Cutting a C₂₁H₁₃ radical with one pentagon, three hexagons and one heptagon into fragments: lower bounds in the Hubbard model

The molecule is C₂₁H₁₃, with the SMILES [CH]1C=Cc2cc3cccc4c3c(c21)C=Cc1ccccc1-4. Its 21 carbons, numbered in that order, have one π orbital each, and the 25 bonds are 1–2–…–13, 14–15–…–21, 1–13, 4–13, 6–11, 10–21, 12–14 and 16–21. The Hamiltonian is H = −t Σ hᵢⱼ + U Σ nᵢ↑nᵢ↓, where hᵢⱼ = Σσ (c†ᵢσ cⱼσ + h.c.) hops along a bond. Here t = 1 and U = 6, so energies are in units of t.

We bound E₀, the lowest energy of this finite lattice model with 21 π electrons, using interacting pieces of at most seven atoms.

Bounds are rounded outwards (lower ones down, upper ones up). Gaps and percentages come from the printed numbers.

From above, the best determinant found gives −7.480 and a matrix-product state of bond dimension 300 gives E₀ ≤ −9.876, with a hopping energy of −18.3. For a lower bound, put xᵢ = nᵢ − 1 and qᵢ = xᵢ²/2. Since Σxᵢ = 0, the on-site terms equal 6Σqᵢ, and any multiple μΣxᵢ can be subtracted. If H is cut into pieces, E₀ is at least the sum of their lowest eigenvalues, each taken over all electron numbers N and spins S (Anderson's bound).

Start with the stars (an atom and its neighbours). Each term is shared equally among those of the 21 pieces that contain it. Here μ = 0. Like pieces share a row.

piece | how many | N, S | energy ≥
−(1/2)(h₁₂ + h₂₃) + 2(q₁ + q₂ + q₃) | 4 | 3, 1/2 | −0.6181
−(1/2)(h₁₂ + h₁,₁₃) + 2(q₁ + q₂) + (3/2)q₁₃ | 8 | 3, 1/2 | −0.6500
−(1/2)(h₁,₁₃ + h₄,₁₃ + h₁₂,₁₃) + 2q₁ + (3/2)(q₄ + q₁₂ + q₁₃) | 4 | 4, 1 | −0.9391
−(1/2)(h₃₄ + h₄₅ + h₄,₁₃) + 2(q₃ + q₅) + (3/2)(q₄ + q₁₃) | 3 | 4, 1 | −0.9086
−(1/2)(h₄₅ + h₅₆) + (3/2)(q₄ + q₆) + 2q₅ | 1 | 3, 1/2 | −0.6813
−(1/2)(h₆,₁₁ + h₁₀,₁₁ + h₁₁,₁₂) + (3/2)(q₆ + q₁₀ + q₁₁ + q₁₂) | 1 | 4, 1 | −0.9691

So E₀ ≥ −4×0.6181 − 8×0.6500 − 4×0.9391 − 3×0.9086 − 0.6813 − 0.9691 = −15.8050. The pieces' ground states disagree: ⟨h₁,₁₃⟩ is 0.88 in {1, 4, 12, 13} but 1.17 in {1, 2, 13} (the trial state has 0.61), and ⟨q₁₁⟩ is 0.069 in {9, 10, 11, 21} but 0.152 in {6, 10, 11, 12} (the trial state has 0.080). Moving a little of a term to the piece where it contributes the higher energy raises the sum.

The next table tunes the shares, then adds a free-electron piece that spans the whole graph (its minimum is −Σ|one-electron levels|), and then lets overlapping pieces trade terms Sᵢ·Sⱼ, xᵢxⱼ and longer hops that cancel in the sum. Each entry has its own tuned μ.

pieces | how many | atoms in each | equal | tuned | free piece | trades | gap/hopping energy | seconds
bonds | 25 | 2 | −27.74 | −27.60 | −22.37 | −22.37 | 68% | 8.1
stars | 21 | 3–4 | −15.81 | −13.00 | −13.00 | −12.86 | 16% | 9.8
connected triples | 37 | 3 | −17.61 | −15.41 | −15.41 | −15.34 | 30% | 23
pentagons, hexagons and heptagons | 5 | 5–7 | −13.13 | −12.98 | −12.98 | −12.94 | 17% | 60
connected sets of four | 64 | 4 | −17.29 | −12.53 | −12.53 | −11.97 | 11% | 310
bonds with all their neighbours | 25 | 4–6 | −15.15 | −11.98 | −11.98 | −11.40 | 8.3% | 150

For the bonds with all their neighbours, the three steps remove 60%, 0% and 11% of the equal shares' gap. The stars end above the pentagons, hexagons and heptagons, although the latter have up to seven atoms.

Here is a whole certificate on the pentagons, hexagons and heptagons, with the shares from the column “tuned” rounded. Here μ = 0. A piece's slack is its mean in the trial state less its bound.

piece | copies | N, S | energy ≥ | slack
−(h₁₂ + h₁,₁₃ + h₂₃ + h₃₄) − 0.7h₄,₁₃ + 6(q₁ + q₂ + q₃) + 3.1q₄ + 2.1q₁₃ | 1 | 5, 1/2 | −2.225 | 0.477
−(h₄₅ + h₅₆ + h₁₂,₁₃) − 0.3h₄,₁₃ − 0.4h₆,₁₁ − 0.6h₁₁,₁₂ + 2.9q₄ + 6q₅ + 2.7q₆ + 2.1q₁₁ + 3.7q₁₂ + 3.9q₁₃ | 1 | 6, 0 | −2.445 | 0.794
−(h₆₇ + h₇₈ + h₈₉ + h₉,₁₀) − 0.6h₆,₁₁ − 0.4h₁₀,₁₁ + 3.3q₆ + 6(q₇ + q₈ + q₉) + 1.9q₁₀ + 2.8q₁₁ − 0.1x₁₁ | 1 | 6, 0 | −2.565 | 0.399
−0.6h₁₀,₁₁ − (h₁₀,₂₁ + h₁₂,₁₄ + h₁₄,₁₅ + h₁₅,₁₆) − 0.4h₁₁,₁₂ − 0.7h₁₆,₂₁ + 4.1q₁₀ + 1.1q₁₁ + 2.3q₁₂ + 6(q₁₄ + q₁₅) + 3.3q₁₆ + 3.9q₂₁ + 0.1x₁₁ | 1 | 7, 1/2 | −3.025 | 1.095
−(h₁₆,₁₇ + h₁₇,₁₈ + h₁₈,₁₉ + h₁₉,₂₀ + h₂₀,₂₁) − 0.3h₁₆,₂₁ + 2.7q₁₆ + 6(q₁₇ + q₁₈ + q₁₉ + q₂₀) + 2.1q₂₁ | 1 | 6, 0 | −2.729 | 0.347

So E₀ ≥ −2.225 − 2.445 − 2.565 − 3.025 − 2.729 = −12.989. The slacks add up to 3.112, which is this certificate's gap up to rounding, and 35% of that lies in the piece on {10, 11, 12, 14, 15, 16, 21}. The best entry in the table of all the cuts gives −11.40 ≤ E₀ ≤ −9.876.